The order of levels in an inverse-square-plus-cubic potential in three dimensions

(a) A particle in three dimensions has H = −∇² + V with V = 2r³ + 2/r² (ħ²/2m = 1). Let E(n, ℓ) be the level with n radial nodes and angular momentum ℓ ≥ 0. Place E(1, 0) among the nodeless levels E(0, ℓ).
(b) A particle in three dimensions has H = −∇² + V with V = 2r³ + 4/r² (ħ²/2m = 1). Place E(1, 1) among the nodeless levels E(0, ℓ). The rest is as in (a).

Bounds are rounded outwards (lower ones down, upper ones up). Percentages come from the rounded numbers as printed.

(a) Sector ℓ = 0. Here ∇²ψ = ψ″ + 2ψ′/r, with weight r². The isotonic potential V₀ = 4r² + 2/r² has levels eₙ = 2(4n + 5). Since
  V − V₀ + 19/8 = 2r³ − 4r² + 19/8 = (r − 4/3)²(2r + 4/3) + 1/216 ≥ 0
min–max gives E(1, 0) ≥ 18 − 19/8 = 125/8.

Take φ = r⁴ e^(−5r) and the orthogonal χ = (r − 11/10)φ. Matrix elements are taken as (g, Hh) = ∫(g′h′ + Vgh). Averaging over the normalized φ², ⟨rⁿ⁺¹⟩/⟨rⁿ⟩ = (n + 11)/10, so ⟨1/r²⟩ = 10/9, ⟨1/r⟩ = 1, ⟨r⟩ = 11/10, ⟨r²⟩ = 33/25, ⟨r³⟩ = 429/250, ⟨r⁴⟩ = 3003/1250 and ⟨r⁵⟩ = 9009/2500. Then
  (φ, Hφ) = ⟨2r³ + 25 − 40/r + 18/r²⟩ = 429/125 + 25 − 40 + 20 = 1054/125
  (φ, Hχ) = ⟨2r⁴ − 11r³/5 + 25r − 145/2 + 66/r − 99/(5r²)⟩ = 3003/625 − 4719/1250 + 55/2 − 145/2 + 66 − 22 = 37/1250
  (χ, Hχ) = ⟨2r⁵ − 22r⁴/5 + 121r³/50 + 25r² − 105r + 625/4 − 484/(5r) + 1089/(50r²)⟩ = 9009/1250 − 33033/3125 + 51909/12500 + 33 − 231/2 + 625/4 − 484/5 + 121/5 = 12121/6250
  ‖χ‖² = ⟨r² − 11r/5 + 121/100⟩ = 33/25 − 121/50 + 121/100 = 11/100
The Ritz values solve (E − 1054/125)(E − 24242/1375) = 1369/171875, so E(0, 0) ≤ 17918/1375 − √((6324/1375)² + 1369/171875) < 8.44 and E(1, 0) ≤ 17918/1375 + √((6324/1375)² + 1369/171875) < 17.64.

Sector ℓ = 2, where ψ = r²f(r) times a harmonic and the weight is r⁶. Take f = φ = r^(9/2) e^(−6r), so that f′/φ = 9/(2r) − 6. Averaging over the normalized φ², ⟨rⁿ⁺¹⟩/⟨rⁿ⟩ = (n + 16)/12, so ⟨1/r²⟩ = 24/35, ⟨1/r⟩ = 4/5 and ⟨r³⟩ = 17/6. Then
  kinetic = ⟨36 − 54/r + 81/(4r²)⟩ = 36 − 216/5 + 486/35 = 234/35
  potential = ⟨2r³ + 2/r²⟩ = 17/3 + 48/35 = 739/105
and E(0, 2) ≤ 234/35 + 739/105 = 1441/105 < 13.73.

Sector ℓ = 4, where ψ = r⁴f(r) times a harmonic and the weight is r¹⁰. Here H ≥ inf U with U = V + div W − W² and div W = W′ + 10W/r. For W = 2r,
  div W = 22 and W² = 4r²
  U = 2r³ − 4r² + 22 + 2/r²
  r²(U − 41/2) = 2r⁵ − 4r⁴ + 3r²/2 + 2 = r(r − 3/2)²(2r² + 2r + 3/2) + (3/2)(r − 9/8)² + 13/128 ≥ 0
so E(0, 4) ≥ 41/2 = 20.5.

So E(0, 2) < E(1, 0) < E(0, 4), with 15.62 ≤ E(1, 0) ≤ 17.64, a width of 23% of its numerical height above E(0, 0). These bounds don't place E(0, 3). Numerically (uncertified), E(1, 0) ≈ 16.835, E(0, 0) ≈ 8.170, E(0, 2) ≈ 13.584, E(0, 3) ≈ 17.362 and E(0, 4) ≈ 21.455.

(b) Sector ℓ = 1. Writing ψ = rYf(r), with Y a spherical harmonic, makes f a radial function in 5 dimensions, with ∇²f = f″ + 4f′/r and weight r⁴. The isotonic potential V₀ = 81r²/16 + 4/r² has levels eₙ = (9/4)(4n + 7). Since
  V − V₀ + 29/6 = 2r³ − 81r²/16 + 29/6 = (r − 5/3)²(2r + 97/78) + (75/208)(r − 88/45)² ≥ 0
min–max gives E(1, 1) ≥ 99/4 − 29/6 = 239/12.

Take φ = r⁵ e^(−6r) and the orthogonal χ = (r − 5/4)φ. Averaging over the normalized φ², ⟨rⁿ⁺¹⟩/⟨rⁿ⟩ = (n + 15)/12, so ⟨1/r²⟩ = 72/91, ⟨1/r⟩ = 6/7, ⟨r⟩ = 5/4, ⟨r²⟩ = 5/3, ⟨r³⟩ = 85/36, ⟨r⁴⟩ = 85/24 and ⟨r⁵⟩ = 1615/288. Then
  (φ, Hφ) = ⟨2r³ + 36 − 60/r + 29/r²⟩ = 85/18 + 36 − 360/7 + 2088/91 = 20047/1638
  (φ, Hχ) = ⟨2r⁴ − 5r³/2 + 36r − 111 + 109/r − 145/(4r²)⟩ = 85/12 − 425/72 + 45 − 111 + 654/7 − 2610/91 = −473/6552
  (χ, Hχ) = ⟨2r⁵ − 5r⁴ + 25r³/8 + 36r² − 162r + 1045/4 − 715/(4r) + 725/(16r²)⟩ = 1615/144 − 425/24 + 2125/288 + 60 − 405/2 + 1045/4 − 2145/14 + 6525/182 = 19855/8736
  ‖χ‖² = ⟨r² − 5r/2 + 25/16⟩ = 5/3 − 25/8 + 25/16 = 5/48
The Ritz values solve (E − 20047/1638)(E − 3971/182) = 223729/4471740, so E(0, 1) ≤ 27893/1638 − √((3923/819)² + 223729/4471740) < 12.24 and E(1, 1) ≤ 27893/1638 + √((3923/819)² + 223729/4471740) < 21.83.

Sector ℓ = 3, where ψ = r³f(r) times a harmonic and the weight is r⁸. Take f = φ = r⁶ e^(−7r), so that f′/φ = 6/r − 7. Averaging over the normalized φ², ⟨rⁿ⁺¹⟩/⟨rⁿ⟩ = (n + 21)/14, so ⟨1/r²⟩ = 49/95, ⟨1/r⟩ = 7/10 and ⟨r³⟩ = 759/196. Then
  kinetic = ⟨49 − 84/r + 36/r²⟩ = 49 − 294/5 + 1764/95 = 833/95
  potential = ⟨2r³ + 4/r²⟩ = 759/98 + 196/95 = 91313/9310
and E(0, 3) ≤ 833/95 + 91313/9310 = 172947/9310 < 18.58.

Sector ℓ = 4, where ψ = r⁴f(r) times a harmonic and the weight is r¹⁰. Here H ≥ inf U with U = V + div W − W² and div W = W′ + 10W/r. For W = 27r/10 − 21/20,
  div W = 297/10 − 21/(2r) and W² = 729r²/100 − 567r/100 + 441/400
  U = 2r³ − 729r²/100 + 567r/100 + 11439/400 − 21/(2r) + 4/r²
  r²(U − 8859/400) = 2r⁵ − 729r⁴/100 + 567r³/100 + 129r²/20 − 21r/2 + 4 = (r − 5/3)²[(r − 3/4)²(2r + 319/135) + 37r²/2700 + 821r/1800] + (133/432)(r − 1)² ≥ 0
so E(0, 4) ≥ 8859/400 > 22.14.

So E(0, 3) < E(1, 1) < E(0, 4), with 19.91 ≤ E(1, 1) ≤ 21.83, a width of 21% of its numerical height above E(0, 1). Numerically (uncertified), E(1, 1) ≈ 21.241, E(0, 1) ≈ 12.072, E(0, 3) ≈ 18.461 and E(0, 4) ≈ 22.375.